Relaxation rate of a birth–death process with inflow

A count n = 0, 1, 2, … rises by one at rate b(n) = 6 (inflow) and falls by one at rate d(n) = 0.25n + 0.2n(n − 1) (decay + pairwise competition). Bound the generator's gap Δ, with no cut-off on n.

Bounds are rounded outwards (lower ones down, upper ones up), and the constant B in Hardy's inequality is rounded up. Percentages come from the printed bounds.

For any observable f, the differences f(n+1) − f(n) decay under a tridiagonal matrix whose row n is −d(n), a(n) = b(n) + d(n+1), −b(n+1). Constants drop out, so its lowest level is Δ. A positive trial vector with successive ratios v(n) gives Chen's Barta-type bound Δ ≥ inf κ(n), κ = a(n) − d(n)/v(n−1) − b(n+1)v(n).
With v = 1, κ = 0.4n + 0.25, and runs 0.25, 0.65, 1.05, 1.45, 1.85, 2.25, …. Its least value is at n = 0, so Δ ≥ 1/4.

From π(n+1)/π(n) = b(n)/d(n+1), the equilibrium π runs 0.00024, 0.0058, 0.0388, 0.1194, 0.2107, 0.2408, 0.1927, 0.1139, 0.0518, 0.0187, 0.0055, …, with median 5. Hardy's inequality gives Δ ≥ 1/(4B), where B is the largest product of a tail's probability and the resistance Σ1/(πb) between it and the median. From the unrounded π, the largest on each side are 0.164 × 2.19 for n ≤ 3 and 0.191 × 1.56 for n ≥ 7. So Δ ≥ 1/(4 × 0.36) ≥ 0.694.

To force κ ≥ x, take p(n) = b(n+1)v(n) from the pivots p(n) = a(n) − x − b(n)d(n)/p(n−1):
n | b | d | a | p at x = 2.08, rounded down | at 2.09, up
0 | 6 | 0 | 6.25 | 4.17 | 4.16
1 | 6 | 0.25 | 6.9 | 4.46 | 4.45
2 | 6 | 0.9 | 7.95 | 4.659 | 4.647
3 | 6 | 1.95 | 9.4 | 4.808 | 4.793
4 | 6 | 3.4 | 11.25 | 4.927 | 4.904
5 | 6 | 5.25 | 13.5 | 5.026 | 4.987
6 | 6 | 7.5 | 16.15 | 5.116 | 5.037
7 | 6 | 10.15 | 19.2 | 5.216 | 5.02
8 | 6 | 13.2 | 22.65 | 5.385 | 4.784
9 | 6 | 16.65 | 26.5 | 5.868 | 3.528
10 | 6 | 20.5 | 30.75 | 7.708 | −6.203
11 | 6 | 24.75 | 35.4 | – | –
As p(10) ≥ b(11), continue with v = 1. Then κ(11 + j) − 2.08 ≥ 0.4j + 2.57 ≥ 0, so Δ ≥ 2.08. The pivot −6.203 shows that a finite block has a level at or below 2.09, so Δ ≤ 2.09.

The same two tests, with x optimized:
pivots kept | tail v | Δ ≥ | Δ ≤ | width over the best upper bound | seconds
2 | 1 | 0.632 | 5.31 | 225% | 0.02
4 | 1 | 1.31 | 3.76 | 118% | 0.02
6 | 1 | 1.81 | 2.71 | 43% | 0.02
8 | 1 | 2.038 | 2.23 | 9.2% | 0.02
10 | 1 | 2.0798 | 2.099 | 0.92% | 0.02
12 | 1 | 2.08298 | 2.08388 | 0.043% | 0.02
14 | 1 | 2.08310 | 2.08313 | 0.0014% | 0.03

So 2.08310 ≤ Δ ≤ 2.08313, a width of 0.0014% of the upper bound. Hardy reaches 33% of that bound, and v = 1 reaches 12%. The test function n has ⟨b⟩/Var n ≈ 6.00/2.74, about 1.05 times that bound (uncertified).